How small can Fm⁶⁺ be?

The fermium ion Fm⁶⁺ has 94 electrons and a fixed nucleus, with H = Σᵢ(−½∇ᵢ² − 100/rᵢ) + W (continuum, nonrelativistic, atomic units), where W sums 1/rᵢⱼ over 4371 pairs. What do bounds on energies prove about ⟨Σrᵢ⟩, ⟨Σrᵢ²⟩ and ⟨Σ1/rᵢ²⟩ in an exact ground state, of energy E?

Bounds are rounded outwards (lower ones down, upper ones up), as are the two percentages that pin ⟨Σ1/rᵢ²⟩. The gap and percentages come from the printed numbers.

The Hartree–Fock determinant [Xe] 4f¹⁴ 5d¹⁰ 5f¹⁰ 6s² 6p⁴ ⁷K gives E ≤ −31273. So for an observable A and any number t, a lower bound L on H + tA gives, in the ground state, t⟨A⟩ ≥ L − E ≥ L + 31273. Smearing the 94 electrons to Gaussians of width s lowers their repulsion, and their difference from a screening charge (charges q shaped like exp(−r²/a²)) has a positive Coulomb energy. Dropping that square gives Onsager's inequality W ≥ Σᵢu(rᵢ) − D, with u(r) = maxₛ[Σq erf(r/√(a² + s²))/r − 1/(√(2π)s)] and D = ΣΣqq′/√(π(a² + a′²)). That leaves independent electrons, whose lowest levels we add up. At t = 0, (q, a) = (3.5, 0.02), (14.3, 0.074), (36, 0.22), (39.1, 0.68) gives D ≤ 11848.50 (the unrounded sum of self-energies near 244, 1102, 2350, 897 and cross terms near 737, 644, 227, 2503, 922, 2222). At a few radii, with one term for each Gaussian and the smeared electron's self-energy last, adding the terms as rounded:

r | best s | u(r) | screened charge 100 − ru
0.01 | 0.011 | 163 + 214 + 184 + 65 − 36 = 590 | 94.1
0.03 | 0.016 | 105 + 202 + 183 + 65 − 25 = 530 | 84.1
0.1 | 0.034 | 35.0 + 131.2 + 170.9 + 64.3 − 11.7 = 389.7 | 61.0
0.3 | 0.082 | 11.7 + 47.7 + 111.5 + 60.5 − 4.9 = 226.5 | 32.1
1 | 0.28 | 3.50 + 14.30 + 36.00 + 36.97 − 1.42 = 89.35 | 10.7
3 | 1.2 | 1.17 + 4.76 + 11.99 + 13.01 − 0.33 = 30.60 | 8.2

Lower bounds on the filled levels of −½∇² − 100/r + u are 1s² −4425.53, 2s² −788.86, 2p⁶ −767.60, 3s² −208.44, 3p⁶ −197.34, 3d¹⁰ −176.06, 4s² −57.88, 4p⁶ −52.49, 4d¹⁰ −42.26, 4f¹⁴ −27.91, 5s² −15.32, 5p⁶ −13.07, 5d¹⁰ −9.02, 6s² −4.76, 5f¹⁴ −4.11, so E ≥ −19906.26 − 11848.50 ≥ −31755. That gap, 482 or 1.5% of the upper bound's size, gets divided by t, so t can't be small, while a large t distorts the atom.

The virial theorem puts the kinetic energy at T ≤ 31755. Hardy's inequality gives ⟨Σ1/rᵢ²⟩ ≤ 8T ≤ 254040. Filling oscillator shells, 2 × 1.5 + 6 × 2.5 + 12 × 3.5 + 20 × 4.5 + 30 × 5.5 + 24 × 6.5 = 471, gives ⟨Σrᵢ²⟩ ≥ 471²/2T ≥ 3.4. Filling hydrogenic ones gives ⟨Σ1/rᵢ⟩ ≤ 2√((2/2 + 8/8 + 18/18 + 32/32 + 34/50)T) ≤ 772, so ⟨Σrᵢ⟩ ≥ 94²/772 ≥ 11.4. Adding tA to the one-electron potential, and refitting the screening, gives, around the best t:

A | t | L | ⟨A⟩
Σ1/rᵢ² | −0.015 | −32615 | ≤ 89467
Σ1/rᵢ² | −0.03 | −33607 | ≤ 77800
Σ1/rᵢ² | −0.07 | −37343 | ≤ 86715
Σ1/rᵢ² | 0.03 | −30320 | ≥ 31766
Σ1/rᵢ² | 0.07 | −28805 | ≥ 35257
Σ1/rᵢ² | 0.15 | −26565 | ≥ 31386
Σrᵢ | 70 | −29383 | ≥ 27.0
Σrᵢ | 150 | −27076 | ≥ 27.9
Σrᵢ | 300 | −23212 | ≥ 26.8
Σrᵢ² | 70 | −30508 | ≥ 10.9
Σrᵢ² | 150 | −29499 | ≥ 11.8
Σrᵢ² | 300 | −27975 | ≥ 10.9

With the term 150r², (q, a) = (2.2, 0.016), (8.4, 0.051), (25.3, 0.14), (58.1, 0.37) gives D ≤ 14638.11 and, per electron, the lower bounds 1s² −4375.05, 2s² −740.03, 2p⁶ −718.41, 3s² −162.57, 3p⁶ −151.28, 3d¹⁰ −129.49, 4s² −11.19, 4p⁶ −5.85, 4d¹⁰ 4.23, 4f¹⁴ 17.98, 5s² 49.22, 5p⁶ 51.89, 5d¹⁰ 56.62, 5f¹⁴ 61.97, 5g² 64.14, so H + tA ≥ −14859.96 − 14638.11 ≥ −29499. Hence ⟨Σrᵢ²⟩ ≥ (−29499 + 31273)/150 ≥ 11.8. Compared with t = 0, this filling has 2 more in 5g, with 2 fewer in 6s.

With the term 150r, (q, a) = (2.4, 0.017), (8.5, 0.053), (26.4, 0.14), (56.7, 0.37) gives D ≤ 14882.50 and, per electron, the lower bounds 1s² −4366.10, 2s² −724.55, 2p⁶ −704.03, 3s² −139.29, 3p⁶ −128.66, 3d¹⁰ −108.30, 4s² 20.62, 4p⁶ 25.72, 4d¹⁰ 35.25, 4f¹⁴ 47.98, 5s² 83.35, 5p⁶ 85.90, 5d¹⁰ 90.45, 5f¹⁴ 95.76, 5g² 99.27, so H + tA ≥ −12193.46 − 14882.50 ≥ −27076. Hence ⟨Σrᵢ⟩ ≥ (−27076 + 31273)/150 ≥ 27.9.

The term −0.03/r² lowers the effective l of s states to √(¼ − 0.06) − ½ = −0.064. Then (q, a) = (3.4, 0.019), (14.1, 0.071), (36.7, 0.22), (38.4, 0.68) gives D ≤ 11901.92 and, per electron, the lower bounds 1s² −5121.68, 2s² −862.94, 2p⁶ −787.68, 3s² −225.93, 3p⁶ −202.21, 3d¹⁰ −178.53, 4s² −62.85, 4p⁶ −53.91, 4d¹⁰ −42.98, 4f¹⁴ −28.39, 5s² −16.95, 5p⁶ −13.68, 5d¹⁰ −9.43, 6s² −5.25, 5f¹⁴ −4.43, so H + tA ≥ −21704.96 − 11901.92 ≥ −33607. Hence ⟨Σ1/rᵢ²⟩ ≤ (−33607 + 31273)/(−0.03) ≤ 77800.

For comparison, per electron in the determinant's (not canonical) orbitals:

subshell | ⟨1/r²⟩ | ⟨r⟩ | ⟨r²⟩
1s | 19814 | 0.0151 | 0.000305
2s | 2263 | 0.0630 | 0.00465
2p | 756 | 0.0531 | 0.00340
3s | 539 | 0.156 | 0.0276
3p | 181 | 0.147 | 0.0251
3d | 106 | 0.127 | 0.0188
4s | 152 | 0.327 | 0.120
4p | 50.9 | 0.325 | 0.120
4d | 29.0 | 0.318 | 0.116
4f | 18.3 | 0.300 | 0.104
5s | 41.5 | 0.660 | 0.485
5p | 13.6 | 0.684 | 0.523
5d | 6.96 | 0.744 | 0.625
5f | 3.16 | 0.933 | 1.02
6s | 8.40 | 1.43 | 2.26
6p | 2.68 | 1.54 | 2.63
sum over all 94 | 53363 | 44.1 | 39.6

So ⟨Σ1/rᵢ²⟩, of which 1s supplies 74%, is pinned between 66% and 146% of the determinant's value. The bound on ⟨Σrᵢ⟩ reaches 63% (from T alone, 26%), and that on ⟨Σrᵢ²⟩, of which 6p supplies 27%, reaches 30% (from T alone, 8.6%). Neither gets an upper bound, since for t < 0 the energy is unbounded below.